The scattering length of the potential r e^(−r) + e^(−3r) in the s wave, bounded by its Born series

In the continuum in three dimensions, H = −∇² + g v(r) (ħ = 1, mass ½), with v(r) = r e^(−r) + e^(−3r). At zero energy and ℓ = 0 the radial function R approaches 1 − a/r. How tightly do N Born terms confine a at g = −0.39 and g = 4, and what changes with v multiplied by e^(−r)?

Bounds are rounded outwards (lower ones down, upper ones up), as is the limit on the eigenvalues x, but coefficients in formulas go to the nearest. Percentages, except shares of μ, come from the printed numbers.

Expand r R = Σ(−g)ⁿfₙ from the free solution f₀ = r. Later orders are bounded and solve −fₙ₊₁″ = v fₙ with fₙ₊₁(0) = 0. Then a = m₀g − m₁g² + m₂g³ − …, with mₙ = fₙ₊₁(∞).

v f₀ = r²e^(−r) + r e^(−3r)
f₁ = 164/27 − (6 + 4r + r²)e^(−r) − (2/27 + r/9)e^(−3r)
m₀ = 164/27 ≈ 6.074074
v f₁ = 164r e^(−r)/27 − (6r + 4r² + r³)e^(−2r) + 164e^(−3r)/27 − (6 + 110r/27 + 10r²/9)e^(−4r) − (2/27 + r/9)e^(−6r)
f₂ = 132839/15552 − (328/27 + 164r/27)e^(−r) + (15/4 + 37r/8 + 7r²/4 + r³/4)e^(−2r) − 164e^(−3r)/243 + (913/1728 + 35r/108 + 5r²/72)e^(−4r) + (1/324 + r/324)e^(−6r)
m₁ = 132839/15552 ≈ 8.541602
m₂ ≈ 12.83064, m₃ ≈ 19.43338, m₄ ≈ 29.47095, m₅ ≈ 44.70209, m₆ ≈ 67.80723

These are moments of a positive measure μ on the eigenvalues x of the Birman–Schwinger kernel K = √v (−∇²)⁻¹ √v, and a = ∫ g dμ/(1 + gx). Here Tr K = 19/9 ≈ 2.1111, which exceeds each x, so 0 < x < 1/0.47. For g > −0.47, Jensen's inequality for dμ shows that (164g/27)/(1 + 132839g/94464) is below a for repulsion and above it for attraction. For x dμ it gives a ≤ 164g/27 − (132839g²/15552)/(1 + 1.50214g). For (1 − 0.47x)dμ, whose mean is (m₁ − 0.47m₂)/(m₀ − 0.47m₁) ≈ 1.21931, it gives a ≥ 4.82410g/(1 + 1.21931g) + 1.24997g/(1 + 100g/47). With m₀m₂ − m₁² ≈ 4.9753, m₀m₃ − m₁m₂ ≈ 8.4455 and m₁m₃ − m₂² ≈ 1.3668, the two-point Gauss rule sharpens the first formula to (164g/27 + 1.76909g²)/(1 + 1.69749g + 0.274717g²). Decimals are shown rounded, while these formulas, the Born sums and the bounds use unrounded ones. The tables use such rules for N moments, fixing nodes at the ends of the range as needed (Radau, Lobatto), and gaps are relative to a as found by direct integration.

At g = −0.39 the sector has no bound state, since 0.39 < 0.47:
N | Born sum | lower | upper | gap
1 | −2.369 | −13.92 | −2.36 | 209%
2 | −3.668 | −10.01 | −5.24 | 86%
3 | −4.429 | −6.46 | −5.505 | 17%
4 | −4.879 | −5.630 | −5.52926 | 1.8%
5 | −5.145 | −5.5322 | −5.529763 | 0.044%
6 | −5.302 | −5.529849 | −5.52977862 | 0.0013%
Direct integration (uncertified) gives −5.52977880, so the four-term sum misses by 12% and the Gauss rule by 0.0094%.

At g = 4 the series diverges, its radius being below m₀/m₁ ≈ 0.7111:
N | Born sum | lower | upper | gap
1 | 24.30 | 2.55 | 24.3 | 499%
2 | −112.4 | 3.66 | 9.93 | 144%
3 | 708.8 | 3.80 | 4.80 | 23%
4 | −4266 | 4.316 | 4.71 | 9.0%
5 | 25910 | 4.322 | 4.3649 | 0.98%
6 | −157200 | 4.35480 | 4.3635 | 0.20%
7 | 953800 | 4.35489 | 4.355634 | 0.017%
Direct integration (uncertified) gives 4.355537, so the upper bound has 90% of the slack at N = 4.

With v multiplied by e^(−r):
v f₀ = r²e^(−2r) + r e^(−4r)
f₁ = 13/32 − (3/8 + r/2 + r²/4)e^(−2r) − (1/32 + r/16)e^(−4r)
m₀ = 13/32 = 0.40625
v f₁ = 13r e^(−2r)/32 + (13/32 − 3r/8 − r²/2 − r³/4)e^(−4r) − (3/8 + 17r/32 + 5r²/16)e^(−6r) − (1/32 + r/16)e^(−8r)
f₂ = 8863/110592 − (13/128 + 13r/128)e^(−2r) + (1/256 + 37r/512 + 7r²/128 + r³/64)e^(−4r) + (29/1728 + 71r/3456 + 5r²/576)e^(−6r) + (3/4096 + r/1024)e^(−8r)
m₁ = 8863/110592 ≈ 0.08014142
m₂ ≈ 0.01706740, m₃ ≈ 0.003674433
Now Tr K = 5/16 = 0.3125 and Tr K² = 673/13824 ≈ 0.048683, so 0 < x < 1/4.5. For g > −4.5, 0.0680111g/(1 + 0.0731826g) + 0.338239g/(1 + 2g/9) ≤ a ≤ 13g/32 − (8863g²/110592)/(1 + 0.212966g). At g = −0.39 that is −0.1717341 ≤ a ≤ −0.1717311, around the integrated −0.1717322448, a gap of 0.0017% instead of 17%. The Gauss rule (13g/32 + 0.0191845g²)/(1 + 0.244495g + 0.00621969g²) gives a ≤ −0.1717322411. Numerically, the largest x is 1/4.634 instead of 1/0.6592, and its share of μ 90% instead of 92%.